How a Zeeman field on C2 polarizes the rest of cis-hex-3-ene-1,5-diyne

cis-Hex-3-ene-1,5-diyne, C₆H₄, has the SMILES C#C/C=C\C#C, whose order numbers its heavy atoms. It is held planar, with these (y, z) in Å and their images under y → −y: C1 (2.23, −1.06), C2 (1.50, −0.10), C3 (0.68, 1.06), H on C1 (2.86, −1.92). The other hydrogens lie on the outer bisectors, with C–H = 1.09 Å. Ĥ is the Coulomb Hamiltonian of 6 π electrons (34 more are frozen) in 6 orbitals: π₁² π₂² π₃² of Hartree–Fock (RHF) in cc-pVDZ, and the 3 virtual π combinations closest to the STO-3G space. Its rounded integrals define a finite-basis problem, not the continuum one. Energies are in Eh, with totals counted from E(RHF) = −229.400 Eh. The Fock levels are π₁ −0.492 (25% each on C3 and C4), π₂ −0.419 (26% each on C2 and C5), π₃ −0.324 (22% each on C3 and C4), π₄ 0.165 (30% each on C3 and C4), π₅ 0.375 (25% each on C2 and C5) and π₆ 0.464 (20% each on C2 and C5). Percentages are uncertified weights of orbitals on atoms and, below, of vectors in excitations i → a of the RHF determinant (only the largest are listed).

ψ is the lowest of 92 ¹A₁ states (in C₂v), with energy E₀. Let O_b be the π spin S_z on atom b, in Löwdin-orthogonalized projections of the valence STO-3G functions. Adding −εO_a to Ĥ, where a is C2, changes ⟨O_b⟩ by εR_b to first order. Bound R_b, first when b is C4. Bounds are rounded outwards. Widths are taken from the printed bounds; other table entries, intermediate steps and diagnostics use unrounded values.

As an exception, the self-response's ratio to the uncoupled one comes from the printed numbers. Its range is rounded outwards.

R_b = 2⟨f|K⁻¹|g⟩, where K = Ĥ − E₀, and f and g are O_aψ and O_bψ, both triplets. An untimed diagonalization, then verified, supplies ψ and the gap in K ⪰ Δ for each symmetry in which f has a part:
symmetry | states | lowest state | Δ | f consists of | ‖f‖ | ‖g‖ | ⟨f, g⟩
³A₁ | 90 | 53% π₂ → π₄ | 0.257 | 36% π₂ → π₆ and 30% π₁ → π₅ | 0.2811 | 0.1069 | −0.0053
³B₂ | 99 | 79% π₃ → π₄ | 0.164 | 48% π₂ → π₅ and 24% π₁ → π₆ | 0.283 | 0.3941 | 0.0147

For any x and y, with residuals r = f − Kx and s = g − Ky, J = ⟨f, y⟩ + ⟨x, s⟩ is off by ⟨r|K⁻¹|s⟩. As ‖2K⁻¹ − 1/Δ‖ ≤ 1/Δ, R_b lies in 2J + (⟨r, s⟩ ± ‖r‖‖s‖)/Δ, summed over symmetries (Barnsley–Robinson). With x = y = 0 this is (−0.005314 ± 0.2811×0.1069)/0.257 + (0.01467 ± 0.2830×0.3941)/0.164 ≈ [−0.73, 0.87]. Taking x = f/ω, with f's mean excitation energy ω = 0.348 and 0.343, and y likewise, gives 0.0914 + (−0.0004490 ± 0.1056×0.03455)/0.257 + (0.02186 ± 0.1114×0.2281)/0.164 ≈ [0.05, 0.40]. Later rows make J stationary in larger spaces: the span of O_cψ over all atoms c, or excitations of the determinant. Widths are relative to the uncertified R_b = 0.217.
x and y | dimension | ms | 2J | centre shift | ± | R_b | relative width | R_a
x = y = 0 | 0 | 0.7 | 0 | 0.069 | 0.797 | [−0.73, 0.87] | 737% | [0.00, 1.60]
x ∝ f, y ∝ g | 2 | 0.6 | 0.091 | 0.132 | 0.169 | [0.05, 0.40] | 161% | [0.91, 1.16]
span of all O_cψ | 5 | 1 | 0.2191 | −0.0035 | 0.0227 | [0.192, 0.239] | 22% | [1.026, 1.062]
singles | 9 | 0.8 | 0.152 | 0.174 | 0.632 | [−0.31, 0.96] | 585% | [0.81, 1.86]
up to doubles | 54 | 0.8 | 0.139 | 0.192 | 0.602 | [−0.28, 0.94] | 562% | [0.82, 1.85]
up to triples | 135 | 1 | 0.2155 | 0.011 | 0.0402 | [0.186, 0.267] | 37% | [1.031, 1.094]
up to quadruples | 180 | 1 | 0.2149 | 0.0137 | 0.0295 | [0.199, 0.259] | 28% | [1.032, 1.086]

2J is no bound off the diagonal: it is too high in the row 'span of all O_cψ' and too low in 'x ∝ f, y ∝ g'. Pooling the symmetries, with one gap and total norms, would make the doubles' interval 1.3 times as wide. The 5 vectors made from the correlated ψ give an interval 26 times narrower than the 54 excitations of the determinant.

For all atoms, beside the uncertified sum over uncoupled RHF orbitals:
b | bonds from C2 | ⟨f, g⟩ | uncoupled | x ∝ f, y ∝ g | span of all O_cψ | first of all the trial spaces to fix the sign
C2 | 0 | 0.1591 | 0.309 | [0.91, 1.16] | [1.026, 1.062] | x ∝ f, y ∝ g
C1 | 1 | −0.1495 | −0.297 | [−1.19, −0.99] | [−1.127, −1.083] | x ∝ f, y ∝ g
C3 | 1 | −0.0200 | −0.018 | [−0.38, −0.03] | [−0.206, −0.160] | x ∝ f, y ∝ g
C4 | 2 | 0.0094 | 0.006 | [0.05, 0.40] | [0.192, 0.239] | x ∝ f, y ∝ g
C5 | 3 | −0.0011 | −0.0004 | [−0.17, 0.08] | [−0.051, −0.016] | span of all O_cψ
C6 | 4 | 0.0021 | 0.001 | [−0.04, 0.16] | [0.040, 0.084] | span of all O_cψ

The signs provably alternate with the number of bonds. By the best bounds on R_a, the self-response is 3.33 to 3.44 times the uncoupled one.